Inner projections for two particles in a three-dimensional trap, with inverse-quartic repulsion

Two particles in ℝ³ have H = ½(p₁² + p₂² + r₁² + r₂²) + V in oscillator units, with V = 20/r⁴ at distance r. E is the second level with relative angular momentum 2 (as for bosons) and an unexcited centre of mass.

Bounds are rounded outwards (lower ones down, upper ones up). Gaps come from the printed numbers.

Write the state as f(r) times the free r² exp(−r²/4). On f, H = 5 + K + V, and means ⟨…⟩ have the weight r⁶ exp(−r²/2). Here Krᵏ = k rᵏ − k(k + 5) rᵏ⁻², so Kr = −6/r + r, Kr² = −14 + 2r² and Kr³ = −24r + 3r³. Its levels are 0, 2, 4, 6, … ⟨Krᵏ⟩ = 0 and ⟨r⟩ = μ = (16/5)√(2/π) ≈ 2.553231 give ⟨r⁻¹⟩ = (1/6)μ, ⟨r²⟩ = 7, ⟨r³⟩ = 8μ, ⟨r⁴⟩ = 63, ⟨r⁵⟩ = 80μ, ⟨r⁶⟩ = 693, ⟨r⁷⟩ = 960μ, ⟨r⁸⟩ = 9009, ⟨r⁹⟩ = 13440μ and ⟨r¹⁰⟩ = 135135.

Schwarz's inequality gives V ≥ |g⟩⟨g|/⟨g²/V⟩ for any g. Choosing g = (K − ε)f makes this weaker repulsion solvable: it lifts as many of K's levels above ε as the quadratic form G = ⟨fg⟩ + ⟨g²/V⟩ has negative directions. Try f = 1 − (1/7)r², with Kf = 2 − (2/7)r² and 1/V = r⁴/20:
⟨f²⟩ = ⟨1 − (2/7)r² + (1/49)r⁴⟩ = 1 − 2 + 9/7 = 2/7
⟨r⁴f²⟩ = ⟨r⁴ − (2/7)r⁶ + (1/49)r⁸⟩ = 63 − 198 + 1287/7 = 342/7.
So G = (171/70)(ε − 2)² − (2/7)(ε − 2), negative from 2.000 to 2.117. Hence E − 5 ≥ 2.116.

At ε = 2.84, one of two levels must be lifted:
f = 1 − 1.363r + 0.1792r² + 0.05203r³
g = 8.178/r − 5.3488 + 1.2592r − 0.150528r² + 0.0083248r³
⟨fg⟩ ≈ −0.239414
⟨g²/V⟩ ≈ 0.239340.
G ≈ −0.000074 < 0, so E − 5 ≥ 2.84. Bazley's projection on 2, 3, 4, 8 and 16 of K's eigenfunctions gives 2.229, 2.516, 2.696, 2.8390 and 2.84530.

Building f from the first n of 1, r, r², …, with Rayleigh–Ritz in the same, encloses E − 5. Gaps are relative to V's shift of this level, about 0.846.
n | lower | upper | gap | time
3 | 2.71 | 2.93 | 26% | 7 ms
4 | 2.840 | 2.855 | 1.8% | 10 ms
6 | 2.8434 | 2.8462 | 0.33% | 20 ms
8 | 2.84535 | 2.84574 | 0.046% | 30 ms
12 | 2.845569 | 2.845598 | 0.0034% | 50 ms
16 | 2.8455910 | 2.8455936 | 0.00031% | 90 ms
24 | 2.845591889 | 2.845591942 | 6.3×10⁻⁶% | 0.23 s
So 7.845591889 ≤ E ≤ 7.845591942.